Effective mass along ∇x from the ground state's density, in a square lattice with plane group p4

In the infinite continuum, H = −∇² + (∇²√ρ)/√ρ has ground state √ρ, where

ρ = 1 + 0.35 C₁ + 0.25 C₂
C₁ = cos x cos y
C₂ = cos(2x + y) + cos(x − 2y)

For small k along ∇x the lowest band is φ|k|². Bound φ = m/m*, which is also a mean-field condensate's superfluid fraction at this density.

Bounds are rounded outwards (lower ones down, upper ones up). Percentages come from the printed numbers.

For periodic u, the state √ρ exp(iκ(x + u)) has energy κ²J, where J = ⟨ρ|∇(x + u)|²⟩ is a mean over the cell. The best u is exact to order κ², so φ = min J. Subdivision and a term-by-term estimate prove 0.38 ≤ ρ ≤ 1.85, so φ ≥ 0.38. By Cauchy–Schwarz, any conserved current also gives a lower bound. A uniform one gives φ ≥ 1/⟨1/ρ⟩ ≥ 0.89, and straight streamlines (Leggett) the mean of each line's harmonic mean, φ ≥ 0.89. At fixed x, ρ averages to 1, so no u(x) improves on φ ≤ 1.

Any u has a residual r = ∇·ρ∇(x + u), and correcting it would lower J by exactly ⟨r (−∇·ρ∇)⁻¹ r⟩. Replacing ρ there by its extremes puts the minimum between J − R/0.38 and J − R/1.85, where R = ⟨r (−∇²)⁻¹ r⟩. These 20 waves are needed, with −∇²f = tf:

wave | t | mean square
f₁ = sin(x + y) | 2 | 1/2
f₂ = sin(x − y) | 2 | 1/2
f₃ = sin(2x + y) | 5 | 1/2
f₄ = sin(x − 2y) | 5 | 1/2
f₅ = sin x | 1 | 1/2
f₆ = sin y | 1 | 1/2
f₇ = sin 2x | 4 | 1/2
f₈ = sin 2y | 4 | 1/2
f₉ = sin(2x − y) | 5 | 1/2
f₁₀ = sin(x + 2y) | 5 | 1/2
f₁₁ = sin(2x + 2y) | 8 | 1/2
f₁₂ = sin(2x − 2y) | 8 | 1/2
f₁₃ = sin 3x | 9 | 1/2
f₁₄ = sin 3y | 9 | 1/2
f₁₅ = sin(3x − y) | 10 | 1/2
f₁₆ = sin(x + 3y) | 10 | 1/2
f₁₇ = sin(3x + 2y) | 13 | 1/2
f₁₈ = sin(2x − 3y) | 13 | 1/2
f₁₉ = sin(4x + 2y) | 20 | 1/2
f₂₀ = sin(2x − 4y) | 20 | 1/2

∇x·∇C₁ = −0.5 f₁ − 0.5 f₂ and ∇x·∇C₂ = −2 f₃ − f₄. So u = 0 has r = −0.175 f₁ − 0.175 f₂ − 0.5 f₃ − 0.25 f₄ and R = 0.175²×(1/2)/2 + 0.175²×(1/2)/2 + 0.5²×(1/2)/5 + 0.25²×(1/2)/5 ≈ 0.04656, giving 0.877 ≤ φ ≤ 0.975, which gains nothing from below. Next vary u in f₁, f₂, f₃ and f₄.

−∇·(C₁∇f₁) = (1/2) f₇ + (1/2) f₈ + f₁₁
−∇·(C₂∇f₁) = (1/2) f₅ + (1/2) f₉ + (3/2) f₁₄ + (5/2) f₁₇
−∇·(C₁∇f₂) = (1/2) f₇ − (1/2) f₈ + f₁₂
−∇·(C₂∇f₂) = −(1/2) f₆ − (1/2) f₁₀ + (3/2) f₁₃ + (5/2) f₁₈
−∇·(C₁∇f₃) = (1/2) f₅ + f₁₀ + (3/2) f₁₃ + 2 f₁₇
−∇·(C₂∇f₃) = (5/2) f₁₅ + (5/2) f₁₆ + 5 f₁₉
−∇·(C₁∇f₄) = −(1/2) f₆ + f₉ − (3/2) f₁₄ + 2 f₁₈
−∇·(C₂∇f₄) = (5/2) f₁₅ − (5/2) f₁₆ + 5 f₂₀

With coefficients c₁, c₂, c₃ and c₄, J = 1 + 0.175 c₁ + 0.175 c₂ + 0.5 c₃ + 0.25 c₄ + c₁² + c₂² + 2.5 c₃² + 2.5 c₄². Near its minimum, u = −0.09 f₁ − 0.09 f₂ − 0.1 f₃ − 0.05 f₄ has J ≈ 0.95345 and
r = 0.005 f₁ + 0.005 f₂ + 0.02875 f₅ − 0.02 f₆ + 0.0315 f₇ + 0.02875 f₉ + 0.02375 f₁₀ + 0.0315 f₁₁ + 0.0315 f₁₂ + 0.08625 f₁₃ + 0.0075 f₁₄ + 0.09375 f₁₅ + 0.03125 f₁₆ + 0.12625 f₁₇ + 0.09125 f₁₈ + 0.125 f₁₉ + 0.0625 f₂₀.
Then R ≈ 0.00334 (its largest parts being 18% from f₁₇, 13% from f₁₅ and 12% from f₁₃), so 0.9446 ≤ φ ≤ 0.9517. The best u has the symmetry of ∇x·∇ρ, and all such waves up to a cutoff give:

symmetrized waves in u | J ≤ | φ ≥ | φ ≤ | width/(1 − φ) | time
10 with t ≤ 5 | 0.9526 | 0.9461 | 0.9513 | 10% | 1 ms
22 with t ≤ 13 | 0.9506 | 0.9486 | 0.9502 | 3.2% | 0.9 ms
50 with t ≤ 32 | 0.94981 | 0.94963 | 0.94978 | 0.30% | 1 ms
112 with t ≤ 72 | 0.9497273 | 0.9497250 | 0.9497268 | 0.0036% | 2 ms
248 with t ≤ 157 | 0.94972617 | 0.94972615 | 0.94972617 | 4.0×10⁻⁵% | 3 ms

So 1.05293507 ≤ m*/m ≤ 1.05293511. Second order in ρ − 1 gives 1 − 0.04656, which is provably too high, by about 7.4% of 1 − φ.

Changing the modulation gives:

ρ | second order | certified φ
1 + 0.175 C₁ + 0.125 C₂ | 0.9884 | [0.9881, 0.9882]
1 + 0.25 C₂ | 0.9688 | [0.9676, 0.9677]
1 + 0.35 C₁ | 0.9847 | [0.9844, 0.9845]